Seven quantum particles joined as a network of 7 bonds: bounds from springs

Seven distinguishable particles of mass 1 move in the three-dimensional continuum at zero total momentum. They are bonded along 15, 23, 24, 36, 37, 45, 67, and H = Σpᵢ²/2mᵢ + Σ_bonds v(r), with ħ = 1. Bound the ground-state energy E for v = √r and v = r⁶.

Bounds are rounded outwards (lower ones down, upper ones up), and the constants in their formulas in the safe direction. Percentages come from the printed numbers.

If the kinetic energy is at least Σap², with each p conjugate to its bond, then E is at least the sum of the lowest levels e(a) of ap² + v. The naive split divides each particle's 1/2m equally among its bonds. Any springs kr²/2 on the bonds give a split that wastes nothing: if their ground state has ⟨r²⟩ = (3/2)D on a bond, then a = kD²/2 and p = Σₗ⟨rₗ·r⟩pₗ/⟨r²⟩ (optimized Hall–Post). In the tables D, a and e are rounded down in turn, and sums count each bond of a row. For k = 1 the normal modes' z = ω² solve (z − 1)(z − 3)(z⁴ − 10z³ + 33z² − 38z + 7) = 0, and are 0.2254, 1, 2.186, 3, 3.360, 4.228, so Σω = ΣD ≈ 8.575.
bonds | naive a | D | a
15 | 1/2 + 1/4 = 3/4 | 1.35824 | 0.92240
23 | 1/4 + 1/6 = 5/12 | 1.25189 | 0.78361
24 | 1/4 + 1/4 = 1/2 | 1.28161 | 0.82126
36, 37 | 1/6 + 1/4 = 5/12 | 1.11720 | 0.62406
45 | 1/4 + 1/4 = 1/2 | 1.29382 | 0.83698
67 | 1/4 + 1/4 = 1/2 | 1.15470 | 0.66666

For v = √r, scaling gives e(a) ≥ 1.83339 a^(1/5). The best springs obey k ∝ 1/D^(3/4), solved by iteration (0.07 s) and rounded.
bond | naive e | e at k = 1 | tuned k | D | a | e
15 | 1.730 | 1.80400 | 0.8 | 1.51671 | 0.92016 | 1.80313
23 | 1.538 | 1.74612 | 0.88 | 1.33026 | 0.77862 | 1.74389
24 | 1.596 | 1.76258 | 0.85 | 1.38870 | 0.81960 | 1.76187
36 (×2) | 1.538 | 1.66839 | 1 | 1.12313 | 0.63071 | 1.67194
45 | 1.596 | 1.76928 | 0.84 | 1.41245 | 0.83790 | 1.76967
67 | 1.596 | 1.69058 | 0.97 | 1.16642 | 0.65985 | 1.68711
Summing over bonds gives E ≥ 11.132 (naive), 12.10934 (k = 1) and 12.10955 (tuned k). Parabolas α + 0.177 kr²/2 that touch v lie above it, so envelope theory gives Σα + (3/2)Σω ≤ 7.683 + 12.193 × √0.177, and E ≤ 12.813. A Gaussian with variances sD has ⟨H⟩ ≤ 3.0483/s + 9.1972 s^(1/4), so E ≤ 12.164 at s = 1.25. Write it as exp(−ρ²/4s). Any function of this hyperradius ρ sees at most −0.67740∇² + 4.5124 √ρ in 18 dimensions, the operator that reproduces those terms, so E ≤ 12.153.
Thus 12.10955 ≤ E ≤ 12.153. Relative to the best upper bound, the three splits fall short by 8.4%, 0.36% and 0.36%, and the envelope misses by 5.4%. Tuning the springs closes under 1% of the gap left at k = 1.

For v = r⁶, scaling gives e(a) ≥ 4.33859 a^(3/4). The best springs obey k ∝ D², solved by iteration (0.05 s) and rounded.
bond | naive e | e at k = 1 | tuned k | D | a | e
15 | 3.496 | 4.0835 | 1 | 1.35993 | 0.92470 | 4.0911
23 | 2.250 | 3.6134 | 0.92 | 1.30932 | 0.78858 | 3.6306
24 | 2.579 | 3.7429 | 0.94 | 1.32264 | 0.82220 | 3.7461
36 (×2) | 2.250 | 3.0462 | 0.82 | 1.22555 | 0.61580 | 3.0159
45 | 2.579 | 3.7965 | 0.95 | 1.32649 | 0.83579 | 3.7924
67 | 2.579 | 3.2009 | 0.86 | 1.25491 | 0.67716 | 3.2386
Summing over bonds gives E ≥ 17.983 (naive), 24.5296 (k = 1) and 24.5306 (tuned k). Parabolas α + 4.99 kr²/2 that touch v lie below it, so envelope theory gives Σα + (3/2)Σω ≥ −9.105 + 12.235 × √4.99, and E ≥ 18.225. A Gaussian with variances sD has ⟨H⟩ ≤ 3.0590/s + 1581.9 s³, so E ≤ 25.598 at s = 0.159. Functions of its hyperradius see at most −0.67978∇² + 0.19974 ρ⁶ in 18 dimensions, so E ≤ 25.289.
Thus 24.5306 ≤ E ≤ 25.289. Relative to the best upper bound, the three splits fall short by 29%, 3.0% and 3.0%, and the envelope misses by 28%. Tuning the springs closes under 1% of the gap left at k = 1.